The lowest [3,1]Fᵉ level of four electrons on a many-valley donor of charge 18, by projecting the repulsion

In an isotropic effective-mass model, four electrons with spin and valley labels are bound to a fixed charge Z = 18. In the continuum and in effective hartree, H = Σᵢ(pᵢ²/2 − 18/rᵢ) + Σᵢ<ⱼ 1/rᵢⱼ. The sector [3,1]Fᵉ has an orbital function of Young symmetry [3,1] (three electrons can share an orbital, but not four), L = 3 and even parity, with multiplets at E₁ ≤ E₂ ≤ …. Enclose E₁.

Bounds and ranges are rounded outwards (lower ends down, upper ends up), with the blocks' levels rounded down. The shares kept and each step's gap come from the printed numbers.

Without repulsion the orbitals lie at −162/n², and [3,1]Fᵉ begins with 1s²2p4f (two levels) at −374.625. So E₁ ≥ −374.625. As Z → ∞ the lowest level becomes 1s²2p4f. The hydrogenic Slater integrals of 1s²2p4f, in units of Z, are F⁰ = 5/8 for 1s²; F⁰ = 59/243, G¹ = 112/2187 for 1s2p; F⁰ = 122069/1953125, G³ = 704/48828125 for 1s4f; F⁰ = 14713/236196, F² = 4085/413343, G² = 4784/1594323, G⁴ = 1040/531441 for 2p4f.

For a projector P on pair functions, Cauchy–Schwarz gives 1/r₁₂ ≥ P(P r₁₂ P)⁻¹P (Bazley). With a single function this replaces ⟨1/r₁₂⟩ by 1/⟨r₁₂⟩. At Z = 18 the six pairs of 1s²2p4f [3,1]Fᵉ are:
pair | number | ⟨1/r₁₂⟩ | ⟨r₁₂⟩ | share kept
1s² [2]S | 1 | F⁰ = 11.25 | 0.1215 | 73%
1s2p [1,1]P° | 1.5000 | F⁰ − G¹/3 = 4.063 | 0.2990 | 82%
1s2p [2]P° | 0.5000 | F⁰ + G¹/3 = 4.678 | 0.2838 | 75%
1s4f [1,1]F° | 0.1696 | F⁰ − G³/7 = 1.125 | 1.003 | 89%
1s4f [2]F° | 1.8304 | F⁰ + G³/7 = 1.125 | 1.003 | 89%
2p4f [1,1]Fᵉ | 0.3305 | F⁰ − F²/5 + 3G²/35 − G⁴/21 = 1.089 | 1.040 | 88%
2p4f [2]Fᵉ | 0.6695 | F⁰ − F²/5 − 3G²/35 + G⁴/21 = 1.083 | 1.041 | 89%
Summed over pairs, that keeps 18.0 of a repulsion of 23.0.

Let P cover all pairs from 1s, 2p, 4f, so that an electron outside this set feels no repulsion. Lower all omitted orbitals of each l to the first of them, written for instance ≥5f (Fox). This comparison Hamiltonian splits into blocks. The inner block, with all four in the set, has 30 states, starting at −356.633. The others have infinitely degenerate levels. Here are the lowest few, one for each symmetry of the core, which is named by its largest component:
1s²2p [2,1]P° + ≥5f: −349.462 − 162/25 ≥ −355.942
1s²2p [3]P° + ≥5f: −349.194 − 162/25 ≥ −355.674
1s² [2]S + ≥3d, ≥3d: −315.741 − 162/9 − 162/9 ≥ −351.741
1s²4f [2,1]F° + ≥3p: −323.873 − 162/9 ≥ −341.873
No such block undercuts −356.633, so E₁ ≥ −356.633.

Next we add hydrogenic shells or compact orbitals r^(l+j) exp(−36r), j = 0, 1, …, whose one-electron levels are also replaced by lower bounds. Compact (1,1) means one s and one p in all. At each step E₁ lies above the lesser of the two block columns, and below full CI in the same orbitals, all verified in interval arithmetic. Gaps are relative to 22.294, the best CI energy's rise above −374.625, and times leave out the integrals and the other moves.
step | added | states | inner block's lowest level | lowest other block | CI | gap | seconds | other moves tried, and their gaps
1 | 1s, 2p, 4f | 30 | −356.633 | [2,1]P° + ≥5f at −355.942 | −351.607 | 23% | 0.2 | –
2 | compact (1,1) | 108 | −354.313 | [2,1]P° + ≥5f at −353.620 | −351.698 | 12% | 0.07 | 3p, 5f: 19%
3 | compact (2,2,1) | 617 | −353.511 | [2,1]P° + ≥5f at −352.815 | −351.830 | 7.5% | 0.3 | 3p, 5f: 8.6%
4 | 3p, 5f | 2315 | −353.289 | [2,1]P° + ≥6f at −350.653 | −352.236 | 4.7% | 0.5 | compact (3,3,2,1): 5.4%
5 | compact (3,3,2,1) | 9970 | −352.962 | [2,1]P° + ≥6f at −350.325 | −352.296 | 3.0% | 3.7 | 4p, 6f: 4.3%
6 | compact (5,4,3,2) | 31190 | −352.805 | [2,1]P° + ≥6f at −350.168 | −352.331 | 2.1% | 7.8 | 4p, 6f: 2.6%
Thus −352.805 ≤ E₁ ≤ −352.331, from step 6.

These diagnostics are uncertified, and use unrounded values. The last CI state's repulsion of 21.5 comes mainly from the pair symmetries below. The fourth column is the share that the projection misses in each step's own CI state. The last is how far the lowest inner level, whichever state that then is, falls if this symmetry's repulsion is dropped.
symmetry | pairs | repulsion | missed at steps 1–6 | fall
[2]S | 1.00 | 10.9 | 27%, 6.6%, 3.3%, 3.3%, 2.4%, 1.9% | 10.9
[1,1]P° | 1.50 | 5.64 | 18%, 11%, 5.4%, 3.7%, 1.5%, 0.64% | 5.68
[2]P° | 0.50 | 2.13 | 25%, 15%, 6.8%, 5.1%, 2.3%, 1.5% | 7.94
[2]F° | 1.83 | 1.74 | 11%, 11%, 11%, 3.2%, 3.2%, 3.0% | 1.95
[2]Fᵉ | 0.67 | 0.614 | 11%, 11%, 11%, 3.8%, 3.8%, 3.8% | 0.797
[1,1]Fᵉ | 0.33 | 0.304 | 12%, 12%, 12%, 4.3%, 4.3%, 4.2% | 0.621
In all 0.37 is missed, 56% of it in [2]S pairs, against a last gap of 0.474. Traces aside, the CI state (in brackets, the inner block's) has 2.000 (2.000) s, 1.000 (1.000) p and 1.000 (1.000) f electrons, and in unscreened orbitals it includes 91.1% (94.3%) 1s²2p4f, 7.7% (4.2%) 1s²2p5f and 0.93% (0.82%) 1s²3p4f.

A core with L = 0 and even parity can't couple with a free electron to Fᵉ. The [3,1]Fᵉ continuum starts at the lowest [2,1]P° level of three electrons, which a separate calculation puts in [−345.35, −345.34]. So E₁ is bound by 6.98 to 7.47. With the inner block's next level in place of its lowest, the lower bound on E₂ first clears −352.331 at step 6, with −352.181, which proves E₂ − E₁ ≥ 0.150.

Beyond first order, Δ = E₁ + (37/32)Z² − 1.27879Z lies in [−1.199, −0.724]. Projection and CI at other charges give:
Z = 6 (1s, 2p–3p, 3d, 4f–7f + 14 compact): E₁ in [−34.856, −34.747], Δ in [−0.904, −0.794]
Z = 10 (1s, 2p–3p, 3d, 4f–6f + 14 compact): E₁ in [−103.824, −103.605], Δ in [−0.987, −0.767]